How much charge puts FHe¹⁰⁺'s 4fφ level at −3.125?

An electron in ℝ³ has H = −½Δ − λ(9/r_A + 2/r_B) in atomic units, with A and B fixed 0.8 apart. 4fφ is the lowest level with axial angular momentum 3. We enclose the coupling λ at which its energy is −3.125.

Bounds are rounded outwards (lower ones down, upper ones up), and the denominator ⟨P·WP⟩ is rounded down. Gaps come from the printed bounds.

Put ξ = (r_A+r_B)/0.8, η = (r_B−r_A)/0.8 and ψ = (x+iy)³e^(−ξ)P(ξ,η), with AB along z. Times 2r_Ar_B, the equation becomes LP = λWP, with W = 8.8ξ + 5.6η ≥ 3.2 and
LP = −(ξ²−1)(P_ξξ − 2P_ξ) − 8ξ(P_ξ − P) − (1−η²)(P_ηη − P) + 8ηP_η.
L is symmetric for the weight [(ξ²−1)(1−η²)]³e^(−2ξ), under which ξ and η are independent, with ⟨ξ⟩ = 591/154, ⟨ξ²⟩ = 1259/77, ⟨η²⟩ = 1/9, ⟨η⁴⟩ = 1/33, ⟨η⁶⟩ = 5/429 and ⟨η⁸⟩ = 7/1287.

λ is the lowest eigenvalue of this problem, and Temple's bound needs a floor ρ under the second. The values of 1/λ are the eigenvalues of the attraction relative to −½Δ + 3.125. For one charge Z they are (2/5)Z times 1/4 (once), 1/5, 1/6, …, from hydrogen's levels at m = 3. By Weyl's inequality, the sum's second is at most A's second plus B's first. So 1/λ₂ ≤ (18/5)(1/5) + (4/5)(1/4), and ρ = 25/23 will do. Adding the two top ones already gives λ ≥ 10/11.

L acts as
L(1) = 1 + 8ξ − η²,
L(η) = 9η + 8ξη − η³,
L(η²) = −2 + 19η² + 8ξη² − η⁴,
so P = 9 + 6η + 2η² has LP = 5 + 72ξ + 54η + 48ξη + 29η² + 16ξη² − 6η³ − 2η⁴ and WP = 79.2ξ + 50.4η + 52.8ξη + 33.6η² + 17.6ξη² + 11.2η³.
Then ⟨P·LP⟩/⟨P·WP⟩ ≈ 2847.323/3081.023, the mean, is between 0.92414 and 0.92415, so λ ≤ 0.92415. The residual f = LP − 0.92WP is
5 − 0.864ξ + 7.632η − 0.576ξη − 1.912η² − 0.192ξη² − 16.304η³ − 2η⁴.
Averaged over η, f² is about 24.52 − 8.758ξ + 0.8213ξ², and its exact coefficients give ⟨f²⟩ ≤ 4.34. The variance is at most ⟨f²/W⟩/⟨P·WP⟩, and W ≥ 3.2 puts that under 4.34/(3.2×3081.023) ≤ 0.000441. Temple's bound, mean − variance/(ρ − mean), is λ ≥ 0.92414 − 0.000441/(25/23 − 0.92415) ≥ 0.9214.

Goerisch's device recovers what W ≥ 3.2 wastes: for any polynomial w, ⟨f²/W⟩ ≤ 2⟨fw⟩ − ⟨Ww²⟩ + ⟨(f−Ww)²⟩/3.2. From 1.36 at w = 0, the best w of degrees (0,1) in ξ and η gives 1.13 (λ ≥ 0.92188), (1,2) gives 0.505 (λ ≥ 0.92313), (1,4) gives 0.277 (λ ≥ 0.92358), (2,6) gives 0.191 (λ ≥ 0.92375) and (4,8) gives 0.169 (λ ≥ 0.92380).

At w = 0, dropping any term but the 9 from 9 + 6η + 2η² leaves [0.716, 0.936] without 6η and [0.902, 0.925] without 2η².

Lehmann's method maximizes Temple's bound over all P of given degrees in ξ and η, still with ρ = 25/23. The small w has the same degrees as P, and the large w, which the gap refers to, one more in ξ and two more in η. Each row raises whichever degree turns out to help more.
degrees | λ ≥ (small w) | λ ≥ (large w) | λ ≤ | gap/λ | time
(0,0) | 0.745 | 0.910 | 0.936 | 2.8% | 1 ms
(0,1) | 0.9116 | 0.9224 | 0.9247 | 0.25% | 2 ms
(0,2) | 0.92219 | 0.92370 | 0.92415 | 0.049% | 3 ms
(1,2) | 0.92353 | 0.92393 | 0.92406 | 0.014% | 7 ms
(1,3) | 0.923855 | 0.923986 | 0.924045 | 0.0064% | 10 ms
(2,3) | 0.923994 | 0.924025 | 0.924039 | 0.0015% | 30 ms
(3,3) | 0.9240208 | 0.9240336 | 0.9240381 | 0.00049% | 50 ms
(4,3) | 0.9240268 | 0.9240357 | 0.9240380 | 0.00025% | 70 ms
(4,4) | 0.92403546 | 0.92403686 | 0.92403778 | 0.00010% | 0.1 s

By scaling, charges 9 and 2 at the distance 0.8λ have the energy (−3.125)/λ². By the virial theorem, distance times energy falls as they part, so FHe¹⁰⁺ at 0.8 has 4fφ below (−3.125)/0.924038 ≤ −3.381.